Quantum Max Cut on a graph with 10 vertices and 18 edges

On 10 qubits, hᵢⱼ = (1 − SWAPᵢⱼ)/2 projects on a singlet. Bound the top eigenvalue λ of Σ hᵢⱼ over the 18 edges 1–2, 1–3, 2–3, 2–9, 3–4, 3–6, 3–8, 4–5, 4–6, 5–6, 6–7, 6–8, 6–10, 7–8, 7–9, 8–9, 8–10, 9–10.

Bounds are rounded outwards (lower ones down, upper ones up). Percentages come from the printed bounds, and the share of λ that the matching achieves is rounded down.

Any state's score bounds λ from below. A maximum cut, {1,4,6,8,9} | {2,3,5,7,10}, misses 2–3, 4–6, 6–8, 8–9, and scores 14/2 as a product state. Singlets on the matching 1–3, 2–9, 4–5, 6–10, 7–8 leave 1/4 on the other edges, and score 5 + 13/4 = 8.25.

From above, a star of d edges has Σh ≤ (d+1)/2, so the positive parts of 2⟨h⟩ − 1 form a fractional matching. Its dual, yᵢ + yⱼ ≥ 1 with y = 1/2 on every vertex, gives λ ≤ (18 + 5)/2 = 11.5.

Squares of Hermitian operators are nonnegative, and expand by h² = h and {hᵢⱼ, hᵢₖ} = (hᵢⱼ + hᵢₖ − hⱼₖ)/2. Images are under (7 10).
  (8 − 5h₃,₄ − 3h₃,₆ − 4h₃,₈)² = 64 − 37.5h₃,₄ − 25.5h₃,₆ − 32h₃,₈ − 7.5h₄,₆ − 10h₄,₈ − 6h₆,₈, weight 3
  (8 − 5(h₃,₄ + h₄,₅) − 4h₄,₆)² = 64 − 32.5(h₃,₄ + h₄,₅) − 28h₄,₆ − 12.5h₃,₅ − 10(h₃,₆ + h₅,₆), weight 4
  (4 − (h₃,₆ + h₅,₆ + h₆,₈) − 2(h₆,₇ + h₆,₁₀))² = 16 − 4(h₃,₆ + h₅,₆ + h₆,₈) − 7(h₆,₇ + h₆,₁₀) − 0.5(h₃,₅ + h₃,₈ + h₅,₈) − (h₃,₇ + h₃,₁₀ + h₅,₇ + h₅,₁₀ + h₇,₈ + h₈,₁₀) − 2h₇,₁₀, weight 23
  (2 − (h₆,₇ + h₇,₈ + h₇,₉))² = 4 − 2(h₆,₇ + h₇,₈ + h₇,₉) − 0.5(h₆,₈ + h₆,₉ + h₈,₉), weight 12, 2 images
  (8 − 3h₃,₈ − 4(h₆,₈ + h₇,₈ + h₈,₁₀) − 2h₈,₉)² = 64 − 18h₃,₈ − 22(h₆,₈ + h₇,₈ + h₈,₁₀) − 13h₈,₉ − 6(h₃,₆ + h₃,₇ + h₃,₁₀) − 3h₃,₉ − 8(h₆,₇ + h₆,₁₀ + h₇,₁₀) − 4(h₆,₉ + h₇,₉ + h₉,₁₀), weight 8
  (7 − 4h₂,₉ − 3(h₇,₉ + h₉,₁₀) − 2h₈,₉)² = 49 − 24h₂,₉ − 19.5(h₇,₉ + h₉,₁₀) − 14h₈,₉ − 6(h₂,₇ + h₂,₁₀) − 4h₂,₈ − 3(h₇,₈ + h₈,₁₀) − 4.5h₇,₁₀, weight 10
  (3 − 2(h₁,₂ + h₁,₃ + h₂,₃))² = 9 − 6(h₁,₂ + h₁,₃ + h₂,₃), weight 42
  (3 − 2(h₄,₅ + h₄,₆ + h₅,₆))² = 9 − 6(h₄,₅ + h₄,₆ + h₅,₆), weight 20
The weighted sum is ≥ 0, with constant 3×64 + 4×64 + 23×16 + 2×12×4 + 8×64 + 10×49 + 42×9 + 20×9 = 2472. Dropping non-edges, each coefficient of −h should reach 252:
  1–2: 42×6 = 252
  1–3: 42×6 = 252
  2–3: 42×6 = 252
  2–9: 10×24 = 240, short by 12
  3–4: 3×37.5 + 4×32.5 = 242.5, short by 9.5
  3–6: 3×25.5 + 4×10 + 23×4 + 8×6 = 256.5
  3–8: 3×32 + 23×0.5 + 8×18 = 251.5, short by 0.5
  4–5: 4×32.5 + 20×6 = 250, short by 2
  4–6: 3×7.5 + 4×28 + 20×6 = 254.5
  5–6: 4×10 + 23×4 + 20×6 = 252
  6–7, 6–10: 23×7 + 12×2 + 8×8 = 249, short by 3 each
  6–8: 3×6 + 23×4 + 2×12×0.5 + 8×22 = 298
  7–8, 8–10: 23×1 + 12×2 + 8×22 + 10×3 = 253
  7–9, 9–10: 12×2 + 8×4 + 10×19.5 = 251, short by 1 each
  8–9: 2×12×0.5 + 8×13 + 10×14 = 256
Since h ≤ 1, λ ≤ (2472 + 32)/252 < 9.9366.

Diagonalization certifies 9.30674 ≤ λ ≤ 9.30675. Measured from the lower end, the stars are 24% off and these squares 6.8%. At level k of a hierarchy, a semidefinite program finds the best sum of squares of degree-k polynomials in Paulis or swaps:
  Pauli level 1 (37 moments): λ ≤ 12.4288, 34% off
  swap level 1 (471 moments, 0.1 s): λ ≤ 9.4067, 1.1% off
  Pauli level 2 (471 moments, 0.3 s): λ ≤ 9.3280, 0.23% off
  swap level 1 plus products of two edges (1597 moments, 4 s): λ ≤ 9.30675, <0.001% off

Uncertified ⟨h⟩ at swap level 1 (in brackets, the top eigenstate), for one edge of each symmetry class: 0.74 (0.80) on 1–2, 0.51 (0.48) on 1–3, 0.23 (0.17) on 2–3, 0.69 (0.66) on 2–9, 0.61 (0.57) on 3–4, 0.52 (0.59) on 3–6, 0.66 (0.67) on 3–8, 0.83 (0.88) on 4–5, 0.13 (0.08) on 4–6, 0.53 (0.52) on 5–6, 0.64 (0.63) on 6–7, 0.06 (0.01) on 6–8, 0.63 (0.63) on 7–8, 0.61 (0.61) on 7–9, 0.16 (0.11) on 8–9. The relaxation puts 4.038 on the 10 pairs within {6…10}, where a total spin ≥ 1/2 allows (5 − 1)(5 + 3)/8 = 4. That constraint alone gives 9.4000, closing 7% of the gap.

Total spin 5 scores 0. For each lower total spin S, the top eigenvalue, and its bound from swap level 1 with ⟨hS²⟩ = S(S+1)⟨h⟩ imposed:
  S = 4, irrep [9,1], dimension 10 − 1 = 9: 3.638; bound 3.639
  S = 3, irrep [8,2], dimension 45 − 10 = 35: 6.228; bound 6.352
  S = 2, irrep [7,3], dimension 120 − 45 = 75: 8.136; bound 8.259
  S = 1, irrep [6,4], dimension 210 − 120 = 90: 8.772; bound 9.108
  S = 0, irrep [5,5], dimension 252 − 210 = 42: 9.307; bound 9.375
Only S = 0 has a bound reaching λ.

By the printed squares alone, the matching achieves 8.25/9.9366 ≥ 83.0% of λ.